Josephson array at offset charge 1/2 on the honeycomb lattice with second neighbours: moment bootstrap

On the infinite honeycomb lattice with second neighbours (short bonds to first and long bonds to second neighbours), each site has a phase θ and an integer charge n = −i∂/∂θ. A site has 3 short bonds and 6 long bonds. With ν = n − 1/2 and θ_ij = θ_i − θ_j,
H = ½ Σ ν_i² + (1/14) Σ_⟨ij⟩ ν_i ν_j − ¼ Σ_short cos θ_ij − 0.025 Σ_long cos θ_ij.
Bound the ground-state energy per site, e.

Bounds and proved ranges are rounded outwards (lower ends down, upper ends up). Gaps come from the rounded bounds.

A first lower bound is an uncertainty relation. Let C + iS = ¼ Σ_short exp i(θ − θ_j) + 0.025 Σ_long exp i(θ − θ_j) around a site, so that C² + S² ≤ 0.81. For A = ν − iS, A†A ≥ 0 reads ν² ≥ C − S². Using 2ν_i ν_j ≥ −ν_i² − ν_j², a site's energy is at least (5/28)ν² − ½C ≥ (5/28)C² − (9/28)C − 81/560, so e ≥ −81/280. Using instead ν² ≥ 1/4 and C ≤ 0.9 gives −227/560.

Trial states give the upper bounds −0.042 from a mean-field product with ⟨n⟩ = 0.50 and |⟨exp iθ⟩| = 0.70; −0.052 from a product of clusters of 4 sites.

The bootstrap works with the moments of a large periodic lattice's ground state, which stays a ground state when averaged over the space group, complex conjugation, the global phase and (θ, ν) → (−θ, −ν). Let 1 be a neighbour of site 0 across a short bond and 2 be a neighbour across a long bond, and average over the choices. Products are Weyl-ordered. Then
e = ½⟨ν²⟩ + (3/28)⟨ν₀ν₁⟩ + (3/14)⟨ν₀ν₂⟩ − (3/8)⟨cos(θ₀ − θ₁)⟩ − 0.075⟨cos(θ₀ − θ₂)⟩.
Minimizing this under constraints that the ground state obeys gives a lower bound. For any operators O, the matrix ⟨O†O′⟩ is positive (positivity), and ⟨[H, O]⟩ = 0 (stationarity). As no O can lower the energy, the matrix G(O, O′) = ½⟨O†[H, O′] + O′†[H, O]⟩ is positive too (stability). For example,
G(ν, ν) = (3/8)⟨cos(θ₀ − θ₁)⟩ + 0.075⟨cos(θ₀ − θ₂)⟩
G(exp(iθ), exp(iθ)) = 1/2

The first rung is positivity for the operators 1, ν₀, and ν_j and exp ±iθ_0j for the 9 neighbours j of site 0. Later rungs add stationarity and stability, which grow with the moments in use, and these groups of operators (not counting any that the first rung has):
phases (10 operators): exp iθ within one step
doubles (18 operators): exp 2iθ_ij on bonds at site 0
kicks (56 operators): exp iθ_i times 1, ν_i, ν_j or exp iθ_ij on the same bonds
currents (36 operators): ν_i exp ±iθ_ij there
integers: ⟨O†N(N − 1)O′⟩ is positive for phase factors O, as N = n₀ or n₀ + n_j is a whole number
Each dual certificate is checked in interval arithmetic. Its residual is controlled by a priori bounds from ⟨ν²⟩ ≤ 3.7, which holds because e is at most the energy of n = 0.

Each row keeps the earlier constraints. Where there was a choice, the first column shows the gap that each candidate would leave, and the best was taken. Gaps to −0.052 are relative to the best trial state's gain over the state n = 0, which is 23/112 + 0.052 ≈ 0.257.
gap if added | added | moments | largest matrix | e ≥ | gap | seconds (other candidates excluded)
– | first rung | 23 | 29 | −0.146 | 37% | 0.02
phases 37%, doubles 28%, kicks 22%, currents 22%, integers 36%, stationarity 37%, stability 37% | kicks | 90 | 56 | −0.108 | 22% | 0.07
phases 22%, doubles 22%, currents 22%, integers 21%, stationarity 21%, stability 21% | integers | 318 | 56 | −0.105 | 21% | 0.2
phases 21%, doubles 21%, currents 18%, stationarity 20%, stability 20% | currents | 326 | 65 | −0.097 | 18% | 0.2
phases 18%, doubles 16%, stationarity 18%, stability 18% | doubles | 336 | 83 | −0.094 | 16% | 0.3
phases 16%, stationarity 16%, stability 16% | stationarity | 336 | 83 | −0.094 | 16% | 0.2
phases 16%, stability 16% | phases | 336 | 83 | −0.094 | 16% | 0.3
– | stability | 2023 | 83 | −0.094 | 16% | 15
The last rung has 80 stationarity equations. Its gap is 19% without currents, 19% without integers, 18% without doubles and still 16% without any one of stationarity, stability, kicks or phases.

Some optimal moments of the first and last rungs follow. They are uncertified, and quantities at an optimum use their unrounded values. Extremizing a moment on the last rung, with the energy held below the best trial state's, proves a range for it. A dash marks a first-rung moment that isn't in e, or a range that wasn't calculated.
moment | first rung | last rung | proved range
⟨ν²⟩ | 0.20 | 0.33 | 0.26 to 0.51
⟨cos(θ₀ − θ₁)⟩ | 0.54 | 0.55 | 0.37 to 0.63
⟨cos(θ₀ − θ₂)⟩ | 0.50 | 0.50 | 0.17 to 0.60
⟨ν₀ν₁⟩ | −0.043 | −0.070 | –
⟨cos(2θ₀ − 2θ₁)⟩ | – | 0.079 | –
In all, −0.094 ≤ e ≤ −0.052. Fitted to the last rung's moments, the operator A ≈ ν₀ − 0.26i Σ_short sin θ_0j − 0.077i Σ_long sin θ_0j + 0.055i Σ_short sin 2θ_0j + 0.013i Σ_long sin 2θ_0j has ⟨A†A⟩ = 0.021 before rounding, against 0.33 for its first term alone, so its square is a nearly tight constraint.

With kicks, integers, currents, doubles and stationarity added, at other Josephson couplings:
factor | e ≥ | trial state's e | ⟨ν²⟩
1/4 | 0.063 | 0.089 | 0.249 to 0.330
1/2 | 0.017 | 0.049 | 0.24 to 0.39
2 | −0.364 | −0.311 | 0.38 to 0.74
4 | −1.007 | −0.940 | 0.67 to 1.08